Bose–Hubbard model on the two-leg ladder at filling 3/2

Each site of the infinite two-leg ladder holds any number of bosons, n = b†b. A site has 2 leg bonds and 1 rung bond.
H = −Σ_leg K_ij − Σ_rung K_ij + Σ u_i, with K_ij = b_i†b_j + h.c. and u = 3n(n − 1).
Bound e, the lowest energy per site at mean density ⟨n⟩ = 3/2.

Bounds and percentage ranges are rounded outwards (lower ends down, upper ends up). Gaps and other percentages come from the printed numbers.

Anderson's bound writes H as a sum of overlapping cluster Hamiltonians h, each at least its lowest level. A chemical potential handles the density: replacing u by v = u − 2.4n shifts e by −3.6. Each h conserves N = Σ n, so small N can be diagonalized (levels at or near the minimum are rounded down, to certified floors). For the tail of large N, h is bounded by a sum of one-site floors, since ±K_ij ≤ n_i + n_j.
A leg bond has h = −K₁₂ + (1/3)(v₁ + v₂). On |2, 1⟩, |3, 0⟩ (symmetrized) it is [−2.4, −√3; −√3, 3.6]. For N = 0…4 the lowest levels are 0, −1.8, −2.836, −2.8642, −1.945. For whole n the floor is n² − 2.8n ≥ 2n − 5.6 on each end, so h ≥ 2N − 11.2, which is at least −1.2 from N = 5 on.
A rung bond has the same h as a leg bond.
So e ≥ 3.6 − 2.8642 + 1/2 × (−2.8642) ≥ −0.697.

For the star of bonds around a site, let h be 0.62u − 2.58n at the centre, plus the mean of 0.25u − 0.61n − K over its 2 leg neighbours, plus 0.13u − 0.3n − 0.5K for its rung neighbour. For N = 0…10 the lowest levels are 0, −2.872, −3.915, −4.662, −5.173, −5.437, −5.4486, −5.219, −4.75, −4.037, −3.085. For whole n the floor is 1.86n² − 5.94n ≥ n − 6.44 on the centre, 0.375n² − 1.18n ≥ n − 3.165 on each of 2 tips and 0.39n² − 1.19n ≥ n − 3.06 on one tip, so h ≥ N − 15.83, which is at least −4.83 from N = 11 on. The stars add up to H with u replaced by u − 3.49n, so e ≥ 5.235 − 5.4486 ≥ −0.214.

Trial states bound e from above. The best Gutzwiller product of one-site states that was found has probabilities P(0), P(1), … ≈ 0.055, 0.467, 0.404, 0.070, 0.004, <0.001, … with |⟨b⟩| = 1.10. From its unrounded amplitudes, on-site energy 3.825 and hopping −3.63 give e ≤ 0.195. Products of clusters of 2 sites, holding all the rung bonds, give 0.154. Matrix-product states of bond dimension 2, 4, 8 and 12 give 0.072, 0.023, 0.012 and 0.010.

In the table, a cluster's bonds first have equal weights within a class, each with its share of its ends. Then each u, n and bond gets its own weight. The chemical potential is optimized for every entry. Sectors up to the listed N are certified one by one, on symmetric states, which hold the lowest level by Perron–Frobenius. A double star is a bond and every bond that touches it. 'With all neighbours' adds every adjacent site, and all bonds among them. Gaps from the reweighted bounds to 0.010 are relative to T = 3.72, the size of the hopping energy in the matrix-product state.
clusters | sites | N ≤ | states in the largest sector | e ≥ (equal) | e ≥ (reweighted) | gap | seconds
bonds | 2, 2 | 24 | 13 | −0.697 | −0.697 | 19% | 0.1
stars | 4 | 10 | 161 | −0.227 | −0.213 | 6.0% | 0.2
4-rings | 4 | 10 | 76 | −0.268 | −0.268 | 7.5% | 0.03
double stars | 6, 6 | 18 | 16852 | −0.140 | −0.110 | 3.2% | 5
two 4-rings on one bond | 6 | 15 | 3936 | −0.129 | −0.108 | 3.2% | 0.6
bonds with all neighbours | 6, 6 | 18 | 16852 | −0.131 | −0.107 | 3.1% | 5

Once averaged over the lattice's symmetries, a state has the same ⟨n⟩, ⟨u⟩ and ⟨K⟩ throughout each class, and reweighting exploits that. The optimum of the equally weighted bonds with all neighbours has these uncertified averages (leaving out a cluster whose bonds' best weights are nearly 0, where any missing share lies):
part | averages | its best share of the class's u or K
α: 2 sites of degree 3 | ⟨n⟩ = 1.50, ⟨u⟩ = 3.72 | 0.68
β: 2 sites of degree 1 | ⟨n⟩ = 1.50, ⟨u⟩ = 3.52 | 0.10
γ: 2 sites of degree 2 | ⟨n⟩ = 1.50, ⟨u⟩ = 3.66 | 0.21
1 leg bond α–α | ⟨K⟩ = 2.48 | 0.47
2 leg bonds α–β | ⟨K⟩ = 2.57 | 0.42
2 rung bonds α–γ | ⟨K⟩ = 2.48 | 0.99
1 leg bond γ–γ | ⟨K⟩ = 2.60 | 0.10
After reweighting, ⟨u⟩ = 3.68 on sites, ⟨K⟩ = 2.53 on leg bonds and ⟨K⟩ = 2.52 on rung bonds. Leaving the weights of n, of u or of the bonds unoptimized gives −0.121, −0.127 or −0.127. With all weights free, also making equivalent sites agree on every P(n) up to n = 5 adds nothing visible. Thus −0.107 ≤ e ≤ 0.010, and the Gutzwiller bound is too high by 4.9% to 8.2% of T.

With the hopping scaled by s, using reweighted two 4-rings on one bond:
s | e ≥ | Gutzwiller e ≤ | its largest |⟨b⟩|
1/4 | 2.416 | 2.525 | 0.88
1/2 | 1.667 | 1.863 | 0.99
3/4 | 0.813 | 1.071 | 1.06
5/4 | −1.075 | −0.737 | 1.13
3/2 | −2.073 | −1.707 | 1.15
2 | −4.132 | −3.721 | 1.17
As e is concave in s, the true hopping energy at s = 1 is at least (−4.132 − 0.01)/1 = −4.142 and at most (0.01 − 1.667)/0.5 = −3.314.